Bose–Hubbard model on the body-centred cubic lattice at fixed chemical potential: moment bootstrap

Each site of the infinite body-centred cubic lattice holds any number of bosons, n = b†b. A site has 8 neighbours.
H = −Σ_⟨ij⟩ (b_i†b_j + h.c.) + 10 Σ n_i(n_i − 1) − 9 Σ n_i.
Bound e, the lowest energy per site over all particle numbers.

Bounds and proved ranges are rounded outwards (lower ends down, upper ends up). Gaps come from the rounded bounds.

For a first lower bound, dropping (b_i − b_j)†(b_i − b_j) ≥ 0 from every bond leaves 10n(n − 1) − 17n on each site. For n = 0, 1, 2, … this convex function starts 0, −17, −14, 9, so e ≥ −17.

Trial states give the upper bounds −11.55 from a mean-field product with ⟨n⟩ = 1.17 and |⟨b⟩| = 0.93; −11.58 from a product of clusters of 4 sites.

The bootstrap works with the moments of a large periodic lattice's ground state, which stays a ground state when averaged over the space group, complex conjugation and the global phase. Let 1 be a neighbour of site 0, and average over the choices. Then
e = −9⟨n⟩ + 10⟨b†²b²⟩ − 8⟨b₀†b₁⟩.
Minimizing this under constraints that the ground state obeys gives a lower bound. For any operators O, the matrix ⟨O†O′⟩ is positive (positivity), and ⟨[H, O]⟩ = 0 (stationarity). As no O can lower the energy, the matrix G(O, O′) = ½⟨O†[H, O′] + O′†[H, O]⟩ is positive too (stability). For example,
G(b, b) = 9⟨n⟩ − 20⟨b†²b²⟩ + 8⟨b₀†b₁⟩
G(b†, b†) = −9 + 31⟨n⟩ + 20⟨b†²b²⟩ − 8⟨b₀†b₁⟩
G(n, n) = 8⟨b₀†b₁⟩
G(b², b²) = −2⟨b†²b²⟩ − 40⟨b†³b³⟩ + 16⟨b₀†²b₀b₁⟩
G(b†b², b†b²) = −11⟨b†²b²⟩ − 51⟨b†³b³⟩ − 20⟨b†⁴b⁴⟩ + 16⟨b₀†²b₀b₁⟩ + 8⟨b₀†³b₀²b₁⟩
G(b†², b†²) = 4 + 248⟨n⟩ + 242⟨b†²b²⟩ + 40⟨b†³b³⟩ − 32⟨b₀†b₁⟩ − 16⟨b₀†²b₀b₁⟩
G(b, b†b²) = −11⟨b†²b²⟩ − 20⟨b†³b³⟩ + 8⟨b₀†²b₀b₁⟩

The first rung is positivity for the operators 1, b₀², b₀³, and b, b† and n on site 0 and its 8 neighbours. Later rungs add stationarity and stability, which grow with the moments in use, and these groups of operators with their adjoints (not counting any that the first rung has):
hops (16 operators): b_i†b_j, n_j on bonds at site 0
cubics (82 operators): b_i, n_i b_i, n_i b_j, b_i†b_j² on the hops' bonds
pairs (33 operators): b_i², b_i b_j there
quartics (49 operators): b_i†²b_i², b_i†²b_i b_j, n_i n_j there
integers: ⟨O†(n₀ − m)(n₀ − m − 1)O′⟩ is positive, for m = 0…3 and O of degree 2 or less
Each dual certificate is checked in interval arithmetic. Its residual is controlled by a priori bounds ⟨b†ᵏbᵏ⟩ ≤ 1.9, 1.6, 0.93, 0.78, … for k = 1, 2, …, which follow from G(bᵏ, bᵏ) ≥ 0.

Each row keeps the earlier constraints. Where there was a choice, the first column shows the gap that each candidate would leave, and the best was taken. Gaps to −11.58 are relative to the size of the best trial state's hopping energy, which is 6.86.
gap if added | added | moments | largest matrix | e ≥ | gap | seconds (other candidates excluded)
– | first rung | 11 | 10 | −18.23 | 97% | 0.03
– | stationarity and stability | 18 | 10 | −18.23 | 97% | 0.03
hops 20%, cubics 26%, pairs 97%, quartics 62%, integers 79% | hops | 87 | 26 | −12.96 | 20% | 0.1
cubics 13%, pairs 16%, quartics 9.6%, integers 20% | quartics | 215 | 75 | −12.24 | 9.6% | 0.7
cubics 8.0%, pairs 9.6%, integers 9.0% | cubics | 611 | 75 | −12.13 | 8.0% | 5
pairs 8.0%, integers 7.9% | integers | 611 | 75 | −12.12 | 7.9% | 4
– | pairs | 611 | 75 | −12.11 | 7.7% | 6
The last rung has 36 stationarity equations. Its gap is 16% without stability, 13%* without quartics, 12% without hops, 8.9% without cubics, 8.0% without integers, 7.9% without pairs and 7.9% without stationarity. An asterisk means that the solver stalled short of the optimum, and the entry is the best that was certified with those constraints or some of them.

Some optimal moments of the first and last rungs follow. They are uncertified, and quantities at an optimum use their unrounded values. Extremizing a moment on the last rung, with the energy held below the best trial state's, proves a range for it. A dash marks a first-rung moment that isn't in e, or a range that wasn't calculated.
moment | first rung | last rung | proved range
⟨n⟩ | 1.35 | 1.18 | 1.04 to 1.27
⟨b†²b²⟩ | 0.47 | 0.57 | 0.29 to 0.73
⟨b₀†b₁⟩ | 1.35 | 0.90 | 0.63 to 1.00
⟨n₀n₁⟩ | – | 1.340 | –
⟨b†³b³⟩ | – | 0.086 | –
At the last optimum, G(b, b†b²)² ≤ G(b, b) G(b†b², b†b²) reads 2.07² ≤ 6.42 × 2.25. The density is strictly between 1 and 2, which excludes a Mott insulator of integer filling. In all, −12.11 ≤ e ≤ −11.58. Fitted to the last rung's moments, the operator A ≈ b₀ + 1.36n₀b₀ − 0.18 Σ_j b_j + 0.029n₀ Σ_j b_j − 0.13 Σ_j n_j b_j has ⟨A†A⟩ = 0.0047 before rounding, against 1.2 for its first term alone, so its square is a nearly tight constraint.

With stationarity, stability, hops, quartics and cubics added, at other chemical potentials:
coefficient of Σ n | e ≥ | trial state's e | ⟨n⟩
1 | −2.79 | −2.40 | 0.51 to 0.82
−4 | −6.86 | −6.33 | 0.78 to 1.08
−14 | −18.72 | −18.07 | 1.28 to 1.60
−19 | −26.61 | −25.89 | 1.54 to 1.85